Exactly solvable pieces for the SU(3) Heisenberg model on the ruby lattice, J = (1, 2/3)

SU(3) spins, each with three colours, sit on the infinite ruby lattice (3.4.6.4). Its 2D cell has six sites (A1 to A6), and A4(0,1) is A4 shifted by (0,1) cells. Each cell's twelve bonds form two symmetry classes:
class 1, J₁ = 1: A1–A3, A1–A6, A2–A4, A2–A5, A3–A6, A4–A5 (making triangles)
class 2, J₂ = 2/3: A1–A2, A1–A4(0,1), A2–A3(−1,0), A3–A5(0,1), A4–A6(−1,0), A5–A6 (making hexagons)
H = Σ J Pᵢⱼ counts each bond once, and Pᵢⱼ swaps two sites' colours. Bound the ground-state energy per site, e.

Decimal bounds are rounded outwards (lower ones down, upper ones up). Gaps and percentages come from the printed numbers.

Let pₖ be the mean of ⟨P⟩ over class k. The classes have 1 and 1 bonds per site, so e = p₁ + (2/3)p₂. An operator inequality on a small piece, averaged over its symmetry copies, constrains p₁ and p₂ in any state. Minimizing e under such constraints gives a lower bound. A piece's sites are numbered as listed. The sum C of all swaps within a set equals Σ (column − row) over the boxes of its Young diagram, which has at most three rows, and subsets' diagrams combine by the Littlewood–Richardson rule. Diagrams are given by row lengths, in the order of the C terms.

Single bonds allow −1 ≤ p₁, p₂ ≤ 1, so e ≥ −5/3, with the optimum p = (−1, −1).

Stars.
(a) On the three-arm star {A1, A2, A3, A6}, P₁₂+P₁₃+P₁₄ = C(1…4) − C(2…4) has minimum −2, at [2,1,1] [2,1] (C = −2, 0), and next −1, at [3,1] [3] (C = 2, 3). Its bonds 1–3, 1–4 (class 1) and 1–2 (class 2) give 2p₁ + p₂ ≥ −2, which the last optimum's −3 violates.
(b) On the four-arm star {A1, A2, A3, A6, A4(0,1)}, P₁₂+P₁₃+P₁₄+P₁₅ = C(1…5) − C(2…5) has minimum −2, at [2,2,1] [2,2] (C = −2, 0) and [3,1,1] [3,1] (C = 0, 2), and next −1, at [4,1] [4] (C = 5, 6). Its bonds 1–3, 1–4 (class 1) and 1–2, 1–5 (class 2) give 2p₁ + 2p₂ ≥ −2, which the last optimum's −4 violates.
By (a) and (b), e = (1/3)(2p₁ + p₂) + (1/6)(2p₁ + 2p₂) ≥ −2/3 − 1/3 = −1, now at p = (−1, 0).

Simplices gain nothing, as p = (−1, 0) still satisfies the one inequality kept for these pieces: 3p₁ ≥ −3, from equal weights on the triangle {A1, A3, A6}.

Complete multipartite pieces.
(c) On the square {A1, A5, A2, A6} (opposite corners first), P₁₃+P₁₄+P₂₃+P₂₄ = C(1…4) − C(3,4) − C(1,2) has minimum −2, at [2,1,1] [2] [1,1] (C = −2, 1, −1) and [2,2] [2] [2] (C = 0, 1, 1), up to swapping like groups of sites, and next 0, for example at [2,1,1] [1,1] [1,1] (C = −2, −1, −1). Its bonds 1–4, 2–3 (class 1) and 1–3, 2–4 (class 2) give 2p₁ + 2p₂ ≥ −2, which the last optimum's −2 just meets.
They gain nothing, as p = (−1, 0) still satisfies the one inequality kept for these pieces.

Pieces with weighted inner bonds gain nothing, as p = (−1, 0) still satisfies all 4 inequalities kept for these pieces, which aren't listed here.

Trial states give upper bounds.
A group of n sites, antisymmetrized in n colours, has P = −1 inside. Between groups of n and m sites with s colours in common, ⟨P⟩ = s/(nm).
Colour {A1, A3, A6} with 1,2,3 and {A2, A4, A5} with 1,2,3, and repeat in every cell. Then p₁ = −1 and p₂ = 1/3, so e ≤ −7/9 < −0.7777.
Random colours have e = 5/9, and the trial state gains 4/3 on that.

Each row keeps the pieces above it, except in the last column. Gaps run from the exact fractions above to the −7/9 of the trial state, relative to that gain.
pieces added | inequalities kept for these pieces (the strongest for each left side) | e ≥ | gap | e ≥ from these and single bonds
single bonds | 4 | −1.6667 | 67% | −1.6667
stars | 5 | −1.0000 | 17% | −1.0000
simplices | 1 | −1.0000 | 17% | −1.6667
complete multipartite pieces | 1 | −1.0000 | 17% | −1.0000
pieces with weighted inner bonds | 4 | −1.0000 | 17% | −1.6667
The last column also rests on:
  for complete multipartite pieces, e = (1/3)p₁ + (1/3)(2p₁ + 2p₂) ≥ −1/3 − 2/3 = −1
Of the inequalities kept in all rows together, seven aren't printed above, as no bound in the table needs them.

So −1.0000 ≤ e ≤ −0.7777. The trial state leaves slack 1/3 in (a) and 2/3 in (b). Multiplied by 1/3 and 1/6, that is 50% and 50% of the gap of 2/9. With e ≤ −7/9, single bonds and the lettered inequalities force p₁ ≤ −0.333; −0.667 ≤ p₂ ≤ 0.334. Separable pairs have p₁ ≥ 0, so there are entangled bonds in class 1.

Varying J₂ alone needs no new inequality. The bound is then a broken line:
J₂ | optimal p | e ≥
0 to 1 | (−1, 0) | −1
1 to 2 | (0, −1) | −J₂